Sharing the kinetic energy among the terms of the potential 10 ln r + 10√r + r⁶

In the continuum in three dimensions, H = −∇² + V(r) (ħ = 1, mass ½), with V(r) = 10 ln r + 10√r + r⁶. Bound the lowest level E for ℓ = 0, ℓ = 2 and ℓ = 4 by splitting H into three one-term problems. Errors, in brackets, are relative to the kinetic energy.

Bounds are rounded outwards (lower ones down, upper ones up), and the scaled levels ε are rounded down. Errors come from the printed numbers.

Give each term a share x of T = −∇². The lowest level of a sum is at least the sum of the lowest levels, which by scaling are 10[ε − ½ ln(10/x)] for 10 ln r, 10^(4/5) x^(1/5) ε for 10√r and x^(3/4) ε for r⁶. Each ε is the level for coefficients of unit size. It depends on λ, where the centrifugal term is (λ² − ¼)/r². Validated node counts bound ε from below. The best shares make ⟨T⟩ equal in the pieces' own ground states. Next, λ²/r² can have its own shares y, so that a piece's kinetic part is proportional to x(−d²/dr² − 1/(4r²)) + yλ²/r², and its own λ is λ√(y/x). The best y make the pieces agree on ⟨1/r²⟩ too. Moments are uncertified, as is a piece's slack, which is its energy in the true state minus its lowest level. Errors are measured from the middle of the true level's interval.

For ℓ = 0, λ = 0.5, and the true level has 6.46649 < E < 6.46650, ⟨T⟩ ≈ 7.24 and ⟨1/r²⟩ ≈ 11.3. With ε = 1.04433, 1.83339 and 4.33859, equal shares give −6.563 + 9.286 + 1.903, or E ≥ 4.62 (26%), and ⟨T⟩ ≈ 15.0, 5.57 and 4.28. Shares 0.7071, 0.248 and 0.0449 give −2.8025 + 8.7528 + 0.4232, or E ≥ 6.373 (1.3%), with ⟨T⟩ ≈ 7.07, 7.06 and 7.07, and ⟨1/r²⟩ ≈ 11.5, 10.7 and 8.03. With both kinds of share:
term | x | y | own λ | ε | level | ⟨1/r²⟩ | share of slack
10 ln r | 0.673 | 0.7476 | 0.52698 | 1.06603 | −2.8327 | 11.2 | 24%
10√r | 0.26 | 0.227 | 0.46719 | 1.81495 | 8.7470 | 11.2 | 3%
r⁶ | 0.067 | 0.0254 | 0.30786 | 3.64524 | 0.4800 | 11.2 | 73%
This sums to E ≥ 6.394 (1.0%), so y removes 22% of the error. The radial function exp(−½(r/b)²) has ⟨H⟩ ≈ 1.5/b² + 0.18245 + 10 ln b + 10.3705√b + 13.125b⁶. At b = 0.459 that is 7.120 − 7.605 + 7.026 + 0.123, so E ≤ 6.67 (2.8%). The radial function exp(−½(r/b)^1.6) has ⟨H⟩ ≈ 0.977966/b² + 2.11775 + 10 ln b + 11.47816√b + 67.2501b⁶. At b = 0.368 that is 7.22151 − 7.87897 + 6.96300 + 0.16702, so E ≤ 6.4726 (0.084%).

For ℓ = 2, λ = 2.5, and the true level has 23.1948 < E < 23.1949, ⟨T⟩ ≈ 12.7 and ⟨1/r²⟩ ≈ 1.45. With ε = 2.0133, 2.65756 and 13.3541, equal shares give 3.127 + 13.460 + 5.858, or E ≥ 22.44 (5.9%), and ⟨T⟩ ≈ 15.0, 8.08 and 13.2. Shares 0.399, 0.193 and 0.408 give 4.026 + 12.067 + 6.817, or E ≥ 22.91 (2.2%), with ⟨T⟩ ≈ 12.5, 12.5 and 12.5, and ⟨1/r²⟩ ≈ 1.56, 1.52 and 1.31. With both kinds of share:
term | x | y | own λ | ε | level | ⟨1/r²⟩
10 ln r | 0.24 | 0.453 | 3.4347 | 2.26851 | 4.0366 | 1.46
10√r | 0.14 | 0.209 | 3.0546 | 2.82795 | 12.0420 | 1.46
r⁶ | 0.62 | 0.338 | 1.8459 | 10.0762 | 7.0403 | 1.46
This sums to E ≥ 23.118 (0.61%), so y removes 73% of the error. The radial function r² exp(−½(r/b)^2.1) has ⟨H⟩ ≈ 3.91951/b² + 4.98351 + 10 ln b + 12.954√b + 59.9752b⁶. At b = 0.556 that is 12.6789 − 0.8864 + 9.6592 + 1.7718, so E ≤ 23.224 (0.23%).

For ℓ = 4, λ = 4.5, and the true level has 37.7893 < E < 37.7894, ⟨T⟩ ≈ 21.1 and ⟨1/r²⟩ ≈ 0.831. With ε = 2.49711, 3.21233 and 25.0415, equal shares give 7.97 + 16.27 + 10.99, or E ≥ 35.2 (12%), and ⟨T⟩ ≈ 15.0, 9.76 and 24.7. Shares 0.238, 0.128 and 0.634 give 6.281 + 13.436 + 17.792, or E ≥ 37.50 (1.4%), with ⟨T⟩ ≈ 21.0, 21.0 and 21.0, and ⟨1/r²⟩ ≈ 0.896, 0.881 and 0.799. With both kinds of share:
term | x | y | own λ | ε | level | ⟨1/r²⟩
10 ln r | 0.11 | 0.27 | 7.0501 | 2.89543 | 6.4050 | 0.831
10√r | 0.069 | 0.142 | 6.4555 | 3.64263 | 13.4643 | 0.834
r⁶ | 0.821 | 0.588 | 3.8083 | 20.7349 | 17.8838 | 0.832
This sums to E ≥ 37.753 (0.17%), so y removes 87% of the error. The radial function r⁴ exp(−½(r/b)^2.4) has ⟨H⟩ ≈ 8.68004/b² + 5.87245 + 10 ln b + 13.4827√b + 64.4258b⁶. At b = 0.641 that is 21.1254 + 1.4252 + 10.7946 + 4.4690, so E ≤ 37.815 (0.12%).